Closed-walk bounds for the Γ-matrix Kitaev model on the ruby lattice with centred hexagons, K = (3, 3, 1)

Eight-level systems, each with seven anticommuting Hermitian matrices Γ that square to 1, sit on the infinite ruby lattice with centred hexagons. Its 2D cell has seven sites (A, B1 to B6), and B5(0,1) is B5 shifted by (0,1) cells. Each cell's 18 bonds form three symmetry classes:
class 1, K₁ = 3: B1–B2, B1–B3, B2–B3, B4–B5, B4–B6, B5–B6 (making triangles)
class 2, K₂ = 3: B1–B4, B1–B5(0,1), B2–B4(1,0), B2–B6(0,1), B3–B5(1,0), B3–B6 (making hexagons)
class 3, K₃ = 1: A–B1, A–B2(−1,0), A–B3(−1,1), A–B4, A–B5(0,1), A–B6(−1,1) (spokes, making six-arm stars)
A site uses a different Γ for each of its bonds in H = Σ K ΓᵢΓⱼ. Bound the ground-state energy per site, e, without assuming a flux sector.

Bounds are rounded outwards (lower ones down, upper ones up), and any percentage after “over” down. Gaps come from the printed bounds.

Kitaev's mapping turns H into free Majorana fermions with conserved bond signs uᵢⱼ = −uⱼᵢ = ±1. For the best signs, e = −⟨|ε|⟩/2, averaged over the eigenvalues ε of Mᵢⱼ = iKuᵢⱼ. Row sums show |ε| ≤ 13. The moments μₙ = ⟨εⁿ⟩ count closed walks, and odd loops cancel against their reverses. Let w₁, w₂ be the mean product of iu around these loops, from −1 (π flux) to 1:
w₁: B1–B3–B6–B4, three squares a cell
w₂: A–B1–B4–B2(−1,0), six squares a cell
With ΣK² = 6 at A and 37 at B1,
  μ₂ = 228/7
  μ₄ = 14544/7 + (1944/7)w₁ + (432/7)w₂
  μ₆ = 156600 + 46656w₁ + (62208/7)w₂ + (64476/7)v
where −1 ≤ v ≤ 1 averages the 37 further loops a cell that 6 steps can trace.

Cauchy–Schwarz gives e ≥ −√μ₂/2 ≥ −2.8536. An even polynomial that touches t = |ε| from above at 4 and 8 uses more:
  180224 + 19200t² − 192t⁴ + t⁶ − 110592t = (t − 4)²(t − 8)²(176 + 24t + t²) ≥ 0.
Averaging gives 110592⟨|ε|⟩ ≤ 3942920/7 − (46656/7)w₁ − (20736/7)w₂ + (64476/7)v, which is at most 4074788/7, at w₁ = −1, w₂ = −1 and v = 1. So e ≥ −1018697/387072 > −2.6319.

For a trial sector, take u = 1 along each bond as listed, but −1 on B1–B2, B1–B4, B3–B5(1,0), A–B3(−1,1), A–B6(−1,1), B2(0,1)–B3(0,1), B1(0,1)–B4(0,1) and B2(0,1)–B6(0,2), repeated by (1,0) and (1,−2). Then w₁ = −1 and w₂ = −1, and this sector has μ₄ = 12168/7 and μ₆ = 754380/7. Hölder's inequality gives e ≤ −√(μ₂³/μ₄)/2 ≤ −2.2292, and polynomials under |ε| of degree 8 and 60 give −2.4616 and −2.5742. An uncertified band sum is −2.5742.

Any even polynomial above |ε| on [0, 13] bounds e from below once every loop is given its worst flux. A linear program picks one of each degree, and Sturm's theorem checks it. The last two columns describe the uncertified optimum, and like the gap they use the loop relations.
degree | loop types | e ≥ | with loop relations | relative gap to −2.5742 | touches at t | w₁, w₂
2 | 0 | −2.8536 | −2.8536 | 11% | 5.7 | –
4 | 2 | −2.7631 | −2.7631 | 7.3% | 5.3, 13.0 | −1, −1
6 | 8 | −2.6285 | −2.6139 | 1.5% | 3.3, 8.0 | −1, −1
8 | 33 | −2.6285 | −2.6071 | 1.3% | 3.2, 7.9, 13.0 | −1, −1
10 | 211 | −2.6285 | −2.5875 | 0.52% | 2.8, 6.5, 8.5 | −0.98, −0.98
The 4138 loop relations at degree 10 are among the linear inequalities that follow when two loops' signs fix that of a third.

The best lower bound is the table's entry for degree 10 with loop relations, from a separate polynomial that isn't printed. So −2.5875 ≤ e ≤ −2.5742. At degree 10 with the loop relations, w₁ ≥ −0.75 would force e ≥ −2.5735, so over 87% of those squares have π flux; and w₂ ≥ −0.53 would force e ≥ −2.5738, so over 76% of those squares have π flux.